Moment bounds for ions of spin 1/2 and 1 bridged by a radical ligand

The cluster has four orbitals and four electrons, with model parameters in eV:
- ion A: orbital d₁ at ε = −3.5; U = 5
- ligand L: orbital π at ε = −0.5; U = 3
- ion B: orbitals d₁ and d₂ at ε = −6.9; U = 5, J = 0.8
Each atom has Σ εᵢnᵢ + U Σ nᵢ↑nᵢ↓, plus Kanamori's (U − 5J/2)nᵢnⱼ − 2J Sᵢ·Sⱼ + J(c†ᵢ↑c†ᵢ↓cⱼ↓cⱼ↑ + h.c.) for each pair of its orbitals. The hopping −t Σσ (c†ᵢσ cⱼσ + h.c.) has t = 0.5 for A(d₁)–L(π) and B(d₁)–L(π); t = 0.3 for A(d₁)–B(d₁).

E(S) is this finite model's lowest energy with total spin S, measured from −15.2 eV, the rounded minimum without hopping. Do high-degree operators on single atoms or bilinears between atoms give the better lower bound?

Bounds are rounded outwards (lower ones down, upper ones up, after a tiny safety margin that can shift even round values). Gaps and percentages come from the printed numbers, and those marked ≤ are rounded up.

Writing n(s) for n electrons with spin s, the interacting atoms have these lowest energies at and near their fillings:
- A: 0(0) at 0; 1(1/2) at −3.5; 2(0) at −2
- L: 0(0) at 0; 1(1/2) at −0.5; 2(0) at 2
- B: 1(1/2) at −6.9; 2(0) at −9.6; 2(1) at −11.2; 3(1/2) at −9.7

Without hopping, a lowest state has 1(1/2) on A, 1(1/2) on L and 2(1) on B, at −3.5 − 0.5 − 11.2. With it, numerical eigenvectors give E(0) ≤ −0.26921, E(1) ≤ −0.44285 and E(2) ≤ 0.0001. For certified lower bounds we minimize ⟨H⟩ over symmetric moments that make ⟨X†Y⟩ positive semidefinite for X and Y in one list for the whole cluster, in a state annihilated by Σnᵢ − 4, by the total Sᶻ − S and S⁺, and by operators that lead to an impossible sector. The list always has 1, c, c† and the bilinears within each atom.

One route adds the bilinears between atoms, which gives the D, Q and G conditions. The other makes each interacting atom's density matrix positive, and adds the spin-½ parts of its cubic operators c†cc and quintic ones c†c†ccc, with adjoints, in which just one orbital, a hopping one, appears an odd number of times. For example, with B's orbitals numbered in order, the commutator of c₁↑ with that atom's energy is −6.9c₁↑ + 5n₁↓c₁↑ + 2.6n₂↑c₁↑ + 3.4n₂↓c₁↑ − 0.8S⁻₂c₁↓ + 0.8c†₁↓c₂↓c₂↑. Spin dressing adds Sᶻc↑ + S⁻c↓, with an ion's spin and another atom's hopping electron.

constraints | moments for each S | seconds | E(0) ≥ | E(1) ≥ | gap/|E(1)|
atomic density matrices | 32, 59 | 0.1 | −1.415 | −1.314 | 197%
those + cubic | 53, 101 | 0.2 | −0.581 | −0.4726 | 6.7%
those + cubic + quintic | 69, 133 | 0.3 | −0.577 | −0.4713 | 6.4%
DQG | 53, 114 | 0.1 | −0.3047 | −0.44286 | ≤0.01%
DQG + atomic density matrices | 56, 119 | 0.2 | −0.3045 | −0.44286 | ≤0.01%
both routes | 81, 169 | 0.2 | −0.2731 | −0.44286 | ≤0.01%
both + spin dressing | 106, 229 | 0.3 | −0.26961 | −0.44286 | ≤0.01%

For the triplet, which hopping takes down to −0.443 eV, DQG ends within 0.01 meV, while the atomic route leaves 28.45 meV. The trial states put the singlet 173.64 meV above the triplet, and the table proves at least 173.24 meV. These are some uncertified optimal moments for S = 1, each rounded on its own, where a hop is Σσ (c†c + h.c.).

mean of | first row | with cubic | DQG | last row | trial state, symmetrized
electrons in A(d₁) | 1.000 | 1.058 | 1.069 | 1.069 | 1.069
electrons in L(π) | 1.000 | 0.884 | 0.875 | 0.875 | 0.875
electrons in B(d₁) | 1.000 | 1.057 | 1.056 | 1.056 | 1.056
electrons in B(d₂) | 1.000 | 1.000 | 1.000 | 1.000 | 1.000
spin squared on A | 0.750 | 0.689 | 0.682 | 0.682 | 0.682
spin squared on B | 1.939 | 1.906 | 1.914 | 1.914 | 1.914
hop A(d₁)–L(π) | 1.579 | 0.934 | 0.938 | 0.938 | 0.938
hop A(d₁)–B(d₁) | 0.000 | 0.255 | 0.138 | 0.138 | 0.138
hop L(π)–B(d₁) | 1.146 | 0.620 | 0.611 | 0.611 | 0.611
spin product of A and B | 0.068 | 0.179 | 0.359 | 0.359 | 0.359

Scaling every hopping changes the comparison as follows.

S | factor | E(S) ≤ | with cubic | gap | DQG | gap
0 | 0.25 | −0.0179 | −0.0408 | 128% | −0.0209 | 17%
0 | 0.5 | −0.0704 | −0.1603 | 128% | −0.0816 | 16%
0 | 2 | −0.9886 | −1.745 | 77% | −1.0400 | 5.2%
0 | 4 | −3.2599 | −4.410 | 35% | −3.3441 | 2.6%
1 | 0.25 | −0.029317 | −0.0316 | 7.8% | −0.029318 | ≤0.01%
1 | 0.5 | −0.11691 | −0.1263 | 8.0% | −0.11692 | ≤0.01%
1 | 2 | −1.45520 | −1.5088 | 3.7% | −1.45521 | ≤0.01%
1 | 4 | −3.97998 | −4.0421 | 1.6% | −3.97999 | ≤0.01%